A waveguide of width 2 with two bulges

x | 0 | 4 | 8 | 9 | 11 | 14 | 18 | 21 | 23
ceiling | 2 | 2 | −1 | −2 | −4 | −3 | −4 | −3 | −5
floor | 0 | −2 | −3 | −4 | −5 | −7 | −8 | −7 | −7

Two hard walls run straight between these heights, and level beyond them. Bound the eigenvalues λₙ of −∇² below the continuum.

Bounds are rounded outwards (lower ones down, upper ones up), and all levels with the potential V are rounded down. Gaps and percentages come from the printed numbers.

The continuum's edge is π²/4 = 2.467401. A cross-section of width w costs at least V = π²/w², so the lowest level of −f″ + Vf is a lower bound. Trial states f(x) times the local transverse ground state instead see W = V + (π²(a² + ab + b²)/3 + (a − b)²/4)/w², where a and b are the floor's and ceiling's slopes. So every level of −f″ + Wf is an upper bound (Born–Huang).

x | w | a, b | Ww²
0 to 4 | 2 to 4 | −1/2, 0 | 13π²/12 + 1/16 = 10.75
4 to 8 | 4 to 2 | −1/4, −3/4 | 61π²/48 + 1/16 = 12.61
8 to 9 | 2 | −1, −1 | 2π² = 19.74
9 to 11 | 2 to 1 | −1/2, −1 | 19π²/12 + 1/16 = 15.69
11 to 14 | 1 to 4 | −2/3, 1/3 | 10π²/9 + 1/4 = 11.22
14 to 18 | 4 | −1/4, −1/4 | 17π²/16 = 10.49
18 to 21 | 4 | 1/3, 1/3 | 10π²/9 = 10.97
21 to 23 | 4 to 2 | 0, −1 | 4π²/3 + 1/4 = 13.41

At the energy edge − κ², the solution that decays on the left starts with f′/f = κ. By Sturm, a level lies lower exactly if f has a node or ends with f′/f < −κ. In unit steps, integrate with each step's least V at κ = 1.4, and with its largest W at κ = 1.2. The integration carries unrounded values.

to x | w there | least V | f′/f | largest W | f′/f
1 | 5/2 | 1.579 | 1.075 | 2.689 | 1.282
2 | 3 | 1.097 | 0.825 | 1.721 | 0.902
3 | 7/2 | 0.806 | 0.626 | 1.195 | 0.572
4 | 4 | 0.617 | 0.456 | 0.878 | 0.259
5 | 7/2 | 0.617 | 0.390 | 1.029 | 0.207
6 | 3 | 0.806 | 0.488 | 1.401 | 0.456
7 | 5/2 | 1.097 | 0.697 | 2.017 | 0.898
8 | 2 | 1.579 | 0.986 | 3.151 | 1.420
9 | 2 | 2.467 | 1.371 | 4.935 | 1.964
10 | 3/2 | 2.467 | 1.398 | 6.973 | 2.434
11 | 1 | 4.386 | 1.957 | 15.689 | 3.828
12 | 2 | 2.467 | 1.429 | 11.216 | 3.193
13 | 3 | 1.097 | 0.874 | 2.804 | 1.411
14 | 4 | 0.617 | 0.531 | 1.246 | 0.697
15 | 4 | 0.617 | 0.421 | 0.655 | 0.151
16 | 4 | 0.617 | 0.375 | 0.655 | −0.235
17 | 4 | 0.617 | 0.353 | 0.655 | −0.905
18 | 4 | 0.617 | 0.342 | 0.655 | node
19 | 4 | 0.617 | 0.337 | 0.685 | –
20 | 4 | 0.617 | 0.334 | 0.685 | –
21 | 4 | 0.617 | 0.332 | 0.685 | –
22 | 3 | 0.617 | 0.332 | 1.490 | –
23 | 2 | 1.097 | 0.647 | 3.352 | –

The first ends above −1.4 with no node, so no level is below 0.5074. The second has a node, so λ₁ ≤ 1.028. These and finer steps give these levels, where with V only the first is a bound:

step | levels with V | with W
1 | 0.6918, 0.8959, 0.9130, 1.267, 1.467, 1.731, 2.032, 2.258 | 0.7838, 1.131, 1.322, 1.667, 2.112, 2.343
1/4 | 0.7026, 0.9535, 0.9698, 1.350, 1.595, 1.856, 2.185, 2.4032 | 0.7690, 1.073, 1.182, 1.537, 1.911, 2.125
1/32 | 0.7061, 0.9671, 0.9955, 1.377, 1.637, 1.898, 2.234, 2.4443 | 0.7653, 1.058, 1.149, 1.506, 1.860, 2.072, 2.46176

Cutting off a lead 1.5 widths down with a Robin wall of coefficient κ leaves a tail that costs at least its threshold minus κ². So λₙ is at least the smaller of that and the cut region's n-th level, which finite elements bound by Lehmann–Goerisch. The same functions, with tails that decay at the rate κ, give upper bounds. Binding is the edge minus the upper bound.

n | κ | lower | upper | binding/edge | gap/binding
1 | 1.311 | 0.746703 | 0.746705 | 69.7% | 0.00012%
2 | 1.199 | 1.02765 | 1.02766 | 58.4% | 0.00069%
3 | 1.154 | 1.13381 | 1.13382 | 54.0% | 0.00075%
4 | 1.014 | 1.43864 | 1.43865 | 41.7% | 0.00097%
5 | 0.8387 | 1.76374 | 1.76375 | 28.5% | 0.0014%
6 | 0.6961 | 1.98273 | 1.98274 | 19.6% | 0.0021%
7 | 0.327 | 2.36043 | 2.36045 | 4.33% | 0.019%
8 | 0.1268 | 2.451285 | 2.451307 | 0.65% | 0.14%

Neumann cuts at x = 0 and 23 leave level 9 at or above 2.778, so exactly eight levels lie below the edge. Of the binding energies of the first eight, in steps of 1/32, V gives 102%, 104%, 110%, 106%, 118%, 117%, 218% and 144%, and W gives 99%, 98%, 99%, 93%, 86%, 82%, 5% and nothing.